Delsarte–Yudin and Cohn–Woo three-point bounds for 69 particles on the sphere S⁶ with the long-range repulsion −r^(3/2)

N = 69 classical particles lie on the unit sphere in ℝ⁷, and r is the chord between two. The energy E sums −r^(3/2) over all 2346 pairs, and E₀ is its minimum.

Bounds are rounded outwards (lower ones down, upper ones up). The percentages that pairs and triples leave or close come from the printed bounds, and shares of the slack are rounded so that they add up.

With t = x·y = 1 − r²/2, a pair has f(t) = −(2 − 2t)^(3/4). The zonal polynomials of S⁶ are P₁ = t, P₂ = (7t² − 1)/6, P₃ = (3t³ − t)/2, P₄ = (33t⁴ − 18t² + 1)/16, P₅ = (143t⁵ − 110t³ + 15t)/48, P₆ = (143t⁶ − 143t⁴ + 33t² − 1)/32, … By the addition theorem, each structure factor S_k = 1 + (2/69) Σ_pairs P_k(t) is a sum of squares. For h = Σ c_k P_k,
E = 2380.5 c₀ − 34.5 h(1) + Σ_pairs (f − h) + 34.5 Σ_(k≥1) c_k S_k,
so E₀ ≥ 2380.5 c₀ − 34.5 h(1) if h ≤ f and c₁, c₂, … ≥ 0.

Where should h touch f? The uniform moments are ⟨t^j⟩ = 0, 1/7, 0, 1/21, 0, 5/231, … If S₁ to S_m vanished, a particle's 68 partners would have Σ t^j = 69⟨t^j⟩ − 1 = −1, 62/7, −1, 16/7, −1, 38/77, … up to j = m. Rule m, the Gauss or Radau quadrature for these sums, puts w partners at each root t of a polynomial. As f's derivatives are nonnegative, its Hermite interpolant there is an h ≤ f. Each has c_k ≥ 0, and proves E₀ ≥ 34.5 Σ w f. The last column is the rule's own 1 + Σ w P_(m+1)(t), which no real configuration can make negative. All entries are calculated from the unrounded t and w.
m | polynomial | t (w) | f(t) | lower bound | S_(m+1)
1 | 68t + 1 | −0.015 (68) | −1.700 | −3989.0 | −10
2 | (t + 1)(469t − 55) | −1 (8.03), 0.117 (59.97) | −2.828, −1.532 | −3952.5 | −10
3 | 427t² + 42t − 55 | −0.411 (30.76), 0.313 (37.24) | −2.178, −1.269 | −3941.63 | −2.2
4 | (t + 1)(495t² − 26t − 55) | −1 (1.44), −0.308 (35.24), 0.361 (31.32) | −2.828, −2.057, −1.203 | −3940.735 | −1.0
5 | 102t³ + 63t² − 20t − 7 | −0.757 (4.82), −0.239 (34.43), 0.379 (28.75) | −2.566, −1.976, −1.177 | −3940.5903 | 2.3
At m = 6, the rule has a root outside (−1, 1). Rule 5 has S₇ = 2.4, S₈ = −0.16, S₉ = 0.36, S₁₀ = 1.5, S₁₁ = 1.1. Imposing S_k ≥ 0 up to k = 20 gives −3940.5890.

For an explicit h of degree 5, round the nodes to −0.8, −0.8, −0.2, −0.2, 0.4, 0.4 (doubled where h is tangent). Calculated unrounded and shown to 7 decimals, f's divided differences are
order 0: −2.6135263, −2.6135263, −1.9282282, −1.9282282, −1.1465314, −1.1465314
order 1: 1.0889693, 1.1421635, 1.2051426, 1.3028281, 1.4331642
order 2: 0.088657, 0.1049652, 0.1628091, 0.2172268
order 3: 0.0271803, 0.0482032, 0.0906962
order 4: 0.0175191, 0.0354108
order 5: 0.0149098
h = −2.6135263 + 1.0889693(t + 0.8) + 0.088657(t + 0.8)² + 0.0271803(t + 0.8)²(t + 0.2) + 0.0175191(t + 0.8)²(t + 0.2)² + 0.0149098(t + 0.8)²(t + 0.2)²(t − 0.4)
= −1.6818355 + 1.260993t + 0.1576056t² + 0.0699716t³ + 0.0413747t⁴ + 0.0149098t⁵
= −1.6573502 + 1.2865759 P₁ + 0.1544345 P₂ + 0.0542938 P₃ + 0.0200605 P₄ + 0.0050047 P₅.
Here f − h = (t + 0.8)²(t + 0.2)²(t − 0.4)² f⁽⁶⁾(ξ)/720 ≥ 0, h(1) = −0.136981 and E₀ ≥ −3940.597.

Could real particles follow rule 5? Call its shells A, B, C. The polynomials ℓ_a = Σ ℓ_ak P_k that are 1 on shell a and 0 on the others are 0.0888 − 0.237 P₁ + 1.4586 P₂, 0.4495 − 1.1824 P₁ − 2.6797 P₂, 0.4617 + 1.4194 P₁ + 1.2211 P₂. Sums of their products would be uniform averages, so a pair in shell c, at t, would carry 69 Σ ℓ_ak ℓ_bk P_k(t)/n_k − ℓ_a(1)δ_bc − ℓ_b(1)δ_ac triangles with the other sides a and b, where n_k = 1, 7, 27 counts harmonics. The table uses the unrounded t and ℓ, and takes each triangle on one of its sides.
ab on c | Gram determinant | count
AA on A | −1.586 | 0.232
AB on A | −0.477 | −0.935
AC on A | 0.145 | 4.52
BB on A | 0.226 | 12.717
BC on A | 0.364 | 22.646
CC on A | −0.077 | 1.588
BB on B | 0.801 | 15.635
BC on B | 0.785 | 16.013
CC on B | 0.587 | 9.573
CC on C | 0.678 | 16.027
The count is negative for AB on A. The count is positive, although a negative determinant forbids the triangle, for AA on A and CC on A.

For three distinct particles x, y, z let u = x·y, v = x·z, p = y·z − uv and q = (1 − u²)(1 − v²). The zonal polynomials of the azimuths about x become Q₀ = 1, Q₁ = p, Q₂ = (6p² − q)/5, Q₃ = (8p³ − 3pq)/5, Q₄ = (80p⁴ − 48p²q + 3q²)/35, Q₅ = (24p⁵ − 20p³q + 3pq²)/7, … Averaged over triples, M_k[i, j] = 67⟨u^i v^j Q_k⟩ + ⟨u^(i+j) (1 − u²)^k⟩ is positive semidefinite, by the same addition theorem, and the Gram determinant requires q ≥ p². A semidefinite program adds this up to total degree D, and interval arithmetic verifies its bound.
D | moments | nearest shells t (w) with w > 0.06, uncertified | lower bound | seconds
10 | 66 | −1 (0.2), −0.86 (1.3), −0.53 (8.5), −0.2 (29.9), 0.38 (28) | −3940.5732 | 0.9
12 | 101 | …, −0.5 (10.2), −0.2 (27.1), 0.19 (3.5), 0.39 (25.4), 0.53 (0.4) | −3940.5585 | 0.98
14 | 146 | …, −0.53 (6.7), −0.34 (13.3), −0.12 (19), 0.33 (9.2), 0.41 (18.6) | −3940.5523 | 11
16 | 203 | …, −0.44 (10.7), −0.23 (18.6), −0.04 (8.8), 0.38 (25.2), 0.49 (2) | −3940.5420 | 32

The best of 236 numerical descents has, numerically, 69 inequivalent sites, with t from −1 to 0.546. Its verified energy gives −3940.5420 ≤ E₀ ≤ −3940.4995. Random positions average −3887.15, so the correlation energy (the amount that the upper bound saves) is 53.35. Pairs alone leave 0.17% of the correlation energy. Triples close 17.7% of that at D = 10, 34.1% at D = 12, 41.0% at D = 14 and 52.5% at D = 16, leaving 0.080%.

At D = 12 the gain over pairs (uncertified) falls to 94% without M₀, 39% without M₁, 39% without M₂ and 67% without M₃. It stays above 95% without any one of q ≥ p², M₄ and M₅. These tests don't cover the other constraints. At D = 16, S₁ to S₉ are 0, 0.00017, 0, 0.00084, 0.056, 2.7, 1.2, 0.89, 0.25 in the relaxed optimum (where 0 means under 10⁻⁴) and 2.0×10⁻¹⁰, 7.2×10⁻⁶, 0.00042, 0.0027, 0.040, 3.2, 0.079, 1.6, 0.064 in the trial. On the trial, the certificate's slack comes from penalized triangles (57%), M₄ (17%), M₃ (10%) and smaller terms (16%).